Contact forces on a line: energy bounds for AAAABC with masses 6 : 1 : 1

Particles on a continuous line, at zero total momentum, have H = Σpᵢ²/2mᵢ − Σgᵢⱼ δ(xᵢ − xⱼ), with ħ = 1, masses m_A = 6, m_B = 1 and m_C = 1, and couplings g_AA = 2, g_AB = 3, g_AC = 4 and g_BC = 4. Like particles are bosons. Bound the bottom E of the spectrum of AAAABC, and test its stability.

Bounds given as decimals are rounded outwards (lower ones down, upper ones up), and decimal values of ε down. Percentages come from the printed numbers.

Pairs. If the kinetic energy is shared out as Σaᵢⱼpᵢⱼ², with pᵢⱼ conjugate to xᵢ − xⱼ, each attractive pair contributes at least −g²/4a. With μ the reduced mass, the naive a = 1/(10μ) drops the pairs' overall motion, and Hall and Post's a = (mᵢ + mⱼ)/(2μΣm) does not. Their optimized version also mixes spectators' momenta into each pᵢⱼ (particles are numbered alphabetically). Percentages are gaps to the best upper bound, relative to its size.
The attractive pairs AA, AB, AC and BC get a = (1/30, 7/60, 7/60, 1/5) and E ≥ 6 × (−30) + 4 × (−135/7) + 4 × (−240/7) − 20 = −2900/7 (106%), or a = (1/13, 49/312, 49/312, 1/13) and E ≥ 6 × (−13) + 4 × (−702/49) + 4 × (−1248/49) − 52 = −14170/49 (44%). With p₁₂ = (p₁ − p₂)/2, p₁₅ = (p₁ − p₅)/2 + (13/44)(p₂ + p₃ + p₄) + (25/88)p₆, p₁₆ = (p₁ − p₆)/2 + (17/70)(p₂ + p₃ + p₄) + (8/35)p₅ and p₅₆ = (p₅ − p₆)/2 − (3/40)(p₁ + p₂ + p₃ + p₄), the shares can be a = (0.06486, 0.1528, 0.1825, 0.2365), rounded down, and E ≥ −256.0 (27%).

Orderings. Cut space into the orderings of the particles, and split each contact's g into shares y and y′ for the two orderings that meet there. In one ordering, give the particles numbers u that step up by y from left to right. Completing the squares |∂ᵢΨ + 2mᵢuᵢΨ|², with Σmu shifted to 0, absorbs those shares and leaves the energy ε = −2[Σmu² − (Σmu)²/Σm], so E ≥ min ε. One choice is y = g/2. Another is Barta's, 2mᵢuᵢ = −∂ᵢ ln ψ for ψ = exp(−Σκᵢⱼ|xᵢ − xⱼ|) with κ = μg, and then ε is ψ's local energy. Mirror images are counted together.
Here κ = 6 (AA), 18/7 (AB), 24/7 (AC) and 2 (BC).
ordering | ε for y = g/2 | 2mu from ψ | its ε
AAAABC | −1600/13 | −24, −12, 0, 12, 58/7, 110/7 | −11260/49
AAAACB | −1804/13 | −24, −12, 0, 12, 82/7, 86/7 | −10588/49
AAABAC | −877/4 | −24, −12, 0, 22/7, 120/7, 110/7 | −10432/49
AAABCA | −5476/13 | −24, −12, 0, 22/7, 62/7, 24 | −7456/49
AAACAB | −15937/52 | −24, −12, 0, 34/7, 132/7, 86/7 | −8668/49
AAACBA | −5578/13 | −24, −12, 0, 34/7, 50/7, 24 | −7120/49
AABAAC | −12633/52 | −24, −12, −2, 36/7, 120/7, 110/7 | −10396/49
AABACA | −25009/52 | −24, −12, −2, 36/7, 62/7, 24 | −1060/7
AABCAA | −6802/13 | −24, −12, −2, 2, 12, 24 | −124
AACAAB | −18249/52 | −24, −12, −2, 48/7, 132/7, 86/7 | −8380/49
AACABA | −26521/52 | −24, −12, −2, 48/7, 50/7, 24 | −976/7
ABAAAC | −10609/52 | −24, −50/7, −48/7, 36/7, 120/7, 110/7 | −11152/49
ABAACA | −1653/4 | −24, −50/7, −48/7, 36/7, 62/7, 24 | −1168/7
ACAAAB | −14713/52 | −24, −62/7, −36/7, 48/7, 132/7, 86/7 | −9724/49
BAAAAC | −5329/52 | −86/7, −132/7, −48/7, 36/7, 120/7, 110/7 | −12700/49
Halving is limited by AABCAA, where u = (0, 1, 5/2, 9/2, 13/2, 15/2) and E ≥ −2[1247/2 − 97²/26] = −6802/13 (160%). Barta's choice is limited by BAAAAC, and gives E ≥ −12700/49 (29%).

Best shares. Maximizing min ε, with y + y′ ≥ g at each contact, is a convex problem, whose solution is rounded here. The last column compares its multipliers with the orderings' probabilities in the best one-term trial state, each rounded so that they add up to 1.
ordering | y | ε | probability
AAAABC | 1, 1, 1, 2.85, 3.27 | −203.0 | 0.103 / 0.096
AAAACB | 1, 1, 1, 4.35, 0.73 | −203.2 | 0.121 / 0.122
AAABAC | 1, 1, 1.67, 0.15, 5.18 | −203.2 | 0.065 / 0.062
AAABCA | 1, 1, 1.48, 2.68, −1.18 | −203.3 | 0.027 / 0.033
AAACAB | 1, 1, 2.52, −0.35, 3.95 | −203.1 | 0.076 / 0.081
AAACBA | 1, 1, 2.55, 1.32, −0.95 | −202.6 | 0.028 / 0.034
AABAAC | 1, 0.47, 1.33, 1, 5.18 | −203.4 | 0.061 / 0.057
AABACA | 1, 0.32, 1.52, 3.3, −1.18 | −203.6 | 0.026 / 0.031
AABCAA | 1, 0.25, 2, 0.7, 1 | −203.5 | 0.021 / 0.027
AACAAB | 1, 0.68, 1.48, 1, 3.95 | −202.5 | 0.071 / 0.075
AACABA | 1, 0.7, 1.45, 2.75, −0.95 | −202.9 | 0.027 / 0.032
ABAAAC | −0.74, 2.53, 1, 1, 5.15 | −202.7 | 0.073 / 0.068
ABAACA | −0.87, 2.68, 1, 3.3, −1.15 | −202.9 | 0.032 / 0.036
ACAAAB | −1.14, 3.32, 1, 1, 3.87 | −203.7 | 0.083 / 0.086
BAAAAC | 3.74, 1, 1, 1, 5.14 | −203.0 | 0.186 / 0.160
So E ≥ −203.7, and with six decimals in y, E ≥ −203.1 (0.94%, 0.1 s).

Upper bounds. The state exp(−Σ c × gap between neighbours) is continuous if each rate c depends only on the two groups that the gap separates, and an ordering then has weight Π1/c, as does its mirror image.
Barta's ψ has c = 24 (A|AAABC), 86/7 (B|AAAAC), 110/7 (C|AAAAB), 36 (AA|AABC), 218/7 (AB|AAAC), 230/7 (AC|AAAB), 24 (BC|AAAA), 36 (AAA|ABC) and 38 (AAB|AAC), and the weighted mean of its ε gives E ≤ −198.4. Rates (26, 11, 14, 39, 33, 34, 22, 37, 40) give −200.6, and a sum of six such terms gives −201.2 (6.5 s).

Result. The same method bounds the fragments, whose energies are the break-up thresholds. For the whole cluster, −203.1 ≤ E ≤ −201.2. The thresholds obey E(AAAAC) ≥ −134.2, E(AAABC) ≥ −113.6, E(AAAAB) ≥ −104.8 and E(AAAC) + E(AB) ≥ −72.0, and the rest are no lower than the last, so AAAABC is stable by at least 67.